When does the finite-range well (1 − 2r²)² first bind in two dimensions, |m| = 1? Pointwise and averaged bounds

Take H = −∇² − g v(r) (ħ = 1, mass ½) in the continuum in two dimensions, with v(r) = (1 − 2r²)² for r < 1 and v = 0 beyond. Bound states with |m| = 1 appear at g = g₁, g₂, …. Write the radial function at zero energy as r f, and bound g₁ by iterating from f₀ = 1 − r²/2. Compare the start 1 − r⁴/3, and the case of |m| = 2.

Bounds are rounded outwards (lower ones down, upper ones up), and Temple's parameter ρ is rounded down. Errors and gaps come from the printed numbers.

Let h = Gf be the bounded solution of −h″ − 3h′/r = v f on r ≤ 1 with h′(1) = −2h(1), which joins on to the radial function 1/r outside. G has a positive kernel and eigenvalues 1/gⱼ, so g₁ lies between the extremes of f/Gf for any positive f (Collatz–Wielandt). Put fₙ₊₁ = Gfₙ.

v f₀ = 1 − 9r²/2 + 6r⁴ − 2r⁶
f₁ = 1/16 − r²/8 + 3r⁴/16 − r⁶/8 + r⁸/40
f₀/f₁ has its minimum 1/(1/16) = 16 at r = 0, and has an interior maximum just below 22.9 at r ≈ 0.68.
v f₁ = 1/16 − 3r²/8 + 15r⁴/16 − 11r⁶/8 + 51r⁸/40 − 3r¹⁰/5 + r¹²/10
f₂ = 73/22400 − r²/128 + r⁴/64 − 5r⁶/256 + 11r⁸/640 − 17r¹⁰/1600 + r¹²/280 − r¹⁴/2240
f₁/f₂ has its minimum (1/16)/(73/22400) = 1400/73 ≈ 19.178 at r = 0, and has an interior maximum just below 20.39 at r ≈ 0.85.
v f₂ = 73/22400 − 467r²/22400 + 671r⁴/11200 − 29r⁶/256 + 101r⁸/640 − 63r¹⁰/400 + 643r¹²/5600 − 641r¹⁴/11200 + 9r¹⁶/560 − r¹⁸/560
f₃ = 2459/15052800 − 73r²/179200 + 467r⁴/537600 − 671r⁶/537600 + 29r⁸/20480 − 101r¹⁰/76800 + 3r¹²/3200 − 643r¹⁴/1254400 + 641r¹⁶/3225600 − r¹⁸/22400 + r²⁰/246400
f₂/f₃ has its minimum (73/22400)/(2459/15052800) = 49056/2459 ≈ 19.950 at r = 0, and has its maximum (11/8960)/(1073/17740800) = 21780/1073 ≈ 20.298 at r = 1. Then f₄ is found in the same way, but not written out.

G is symmetric, so aᵢ₊ⱼ = ∫₀¹ r³ v fᵢ fⱼ dr depends only on i + j, and each aₖ/aₖ₊₁ is a Rayleigh quotient above g₁.
a₀ = 1/4 − 5/6 + 33/32 − 1/2 + 1/12 = 1/32 = 0.03125
a₁ = 1/64 − 13/192 + 9/64 − 59/320 + 157/960 − 99/1120 + 1/40 − 1/360 = 31/20160 ≈ 0.001537698, a₀/a₁ = 630/31 ≈ 20.32258
a₂ = 17/224000 ≈ 0.00007589286, a₁/a₂ = 3100/153 ≈ 20.26144
a₃ ≈ 3.747624×10⁻⁶, a₂/a₃ = 3267264/161339 ≈ 20.25093
a₄ ≈ 1.850865×10⁻⁷, a₃/a₄ ≈ 20.24796

Temple's inequality needs a number ρ ≤ g₂. Here Tr G = ∫₀¹ r v dr/2 = 1/12 ≈ 0.083333, so g₁ ≤ a₁/a₂ ≤ 20.27 gives g₂ ≥ 1/(1/12 − 1/20.27) ≥ 29.4. With ρ = 29.4, g₁ ≥ (ρaₖ₊₁ − aₖ)/(ρaₖ₊₂ − aₖ₊₁) if the numerator is positive, and k = 0 gives about 0.0139583/0.000693552. The row for fₙ gives the extremes of fₙ₋₁/fₙ, and then Temple's lower and Rayleigh's upper bound from the unrounded moments up to a₂ₙ, each pair with its relative gap.

iterate | least ratio | greatest | gap/g₁ | Temple | Rayleigh | gap/g₁
f₁ | 16.0 | 22.9 | 34% | 20.12 | 20.262 | 0.70%
f₂ | 19.1 | 20.39 | 6.4% | 20.2413 | 20.2480 | 0.033%
f₃ | 19.94 | 20.299 | 1.8% | 20.24591 | 20.24666 | 0.0037%
f₄ | 20.153 | 20.266 | 0.56% | 20.246408 | 20.246498 | 0.00044%

A validated node count gives 20.2464756 < g₁ < 20.2464757, and g₂ ≈ 58.08. Measured from the middle of that interval, the last step divided the least ratio's error by 3.3 and Rayleigh's by 8.2. Knowing g₂ ≥ 58 would raise Temple's bound at f₂ to 20.24636, and cut its error from 0.026% to 0.00057%.

Starting instead from f₀ = 1 − r⁴/3:
v f₀ = 1 − 4r² + 11r⁴/3 + 4r⁶/3 − 4r⁸/3
f₁ = 13/180 − r²/8 + r⁴/6 − 11r⁶/144 − r⁸/60 + r¹⁰/90
f₀/f₁ has its minimum 1/(13/180) = 180/13 ≈ 13.846 at r = 0, and has an interior maximum just below 22.4 at r ≈ 0.75.
v f₁ = 13/180 − 149r²/360 + 43r⁴/45 − 179r⁶/144 + 43r⁸/45 − 41r¹⁰/180 − r¹²/9 + 2r¹⁴/45
f₂ = 533/134400 − 13r²/1440 + 149r⁴/8640 − 43r⁶/2160 + 179r⁸/11520 − 43r¹⁰/5400 + 41r¹²/30240 + r¹⁴/2016 − r¹⁶/6480
f₁/f₂ has its minimum (13/180)/(533/134400) = 2240/123 ≈ 18.211 at r = 0, and has its maximum (23/720)/(281/181440) = 5796/281 ≈ 20.626 at r = 1.
a₀ = 1/4 − 2/3 + 5/12 + 4/15 − 23/108 − 2/63 + 1/36 = 47/945 ≈ 0.04973545
a₁ = 36329/14968800 ≈ 0.002426981, a₀/a₁ = 744480/36329 ≈ 20.49272
a₂ ≈ 0.0001193924, a₁/a₂ ≈ 20.32777
So a₁/a₂ gives g₁ ≤ 20.328, an error of 0.40% instead of 0.077%, and f₁/f₂ lies between 18.2 and 20.63, a gap of 12% instead of 6.4%.

For |m| = 2, the radial function is r²f, −h″ − 5h′/r = v f with h′(1) = −4h(1), and aᵢ₊ⱼ = ∫₀¹ r⁵ v fᵢ fⱼ dr. From f₀ = 1 − 2r²/3:
v f₀ = 1 − 14r²/3 + 20r⁴/3 − 8r⁶/3
f₁ = 1/36 − r²/12 + 7r⁴/48 − r⁶/9 + r⁸/36
f₀/f₁ has its minimum 1/(1/36) = 36 at r = 0, and has an interior maximum just below 64.8 at r ≈ 0.66.
v f₁ = 1/36 − 7r²/36 + 85r⁴/144 − 37r⁶/36 + 19r⁸/18 − 5r¹⁰/9 + r¹²/9
f₂ = 1/1680 − r²/432 + 7r⁴/1152 − 17r⁶/1728 + 37r⁸/3456 − 19r¹⁰/2520 + 5r¹²/1728 − r¹⁴/2268
f₁/f₂ has its minimum (1/36)/(1/1680) = 140/3 ≈ 46.667 at r = 0, and has an interior maximum just below 52.1 at r ≈ 0.53.
a₀ = 1/6 − 2/3 + 44/45 − 16/27 + 8/63 = 23/1890 ≈ 0.01216931
a₁ = 1/216 − 23/864 + 311/4320 − 307/2592 + 47/378 − 17/216 + 13/486 − 1/270 = 13/54432 ≈ 0.0002388301, a₀/a₁ = 3312/65 ≈ 50.95385
a₂ = 5867/1245404160 ≈ 4.710921×10⁻⁶, a₁/a₂ = 297440/5867 ≈ 50.69712
a₃ ≈ 9.2971190×10⁻⁸, a₂/a₃ = 5913936/116713 ≈ 50.67076
a₄ ≈ 1.8349335×10⁻⁹, a₃/a₄ ≈ 50.66733
Tr G² = 7/14400 ≈ 0.00048611 and g₁ ≤ a₁/a₂ ≤ 50.7 allow ρ = 101. Temple's quotient at f₂ is about (4.67917×10⁻⁶)/(9.23571×10⁻⁸), so the moments give 50.6638 ≤ g₁ ≤ 50.66734, while f₁/f₂ lies between 46.6 and 52.1. These gaps are 0.0070% and 11% of the node count's g₁ ≈ 50.667.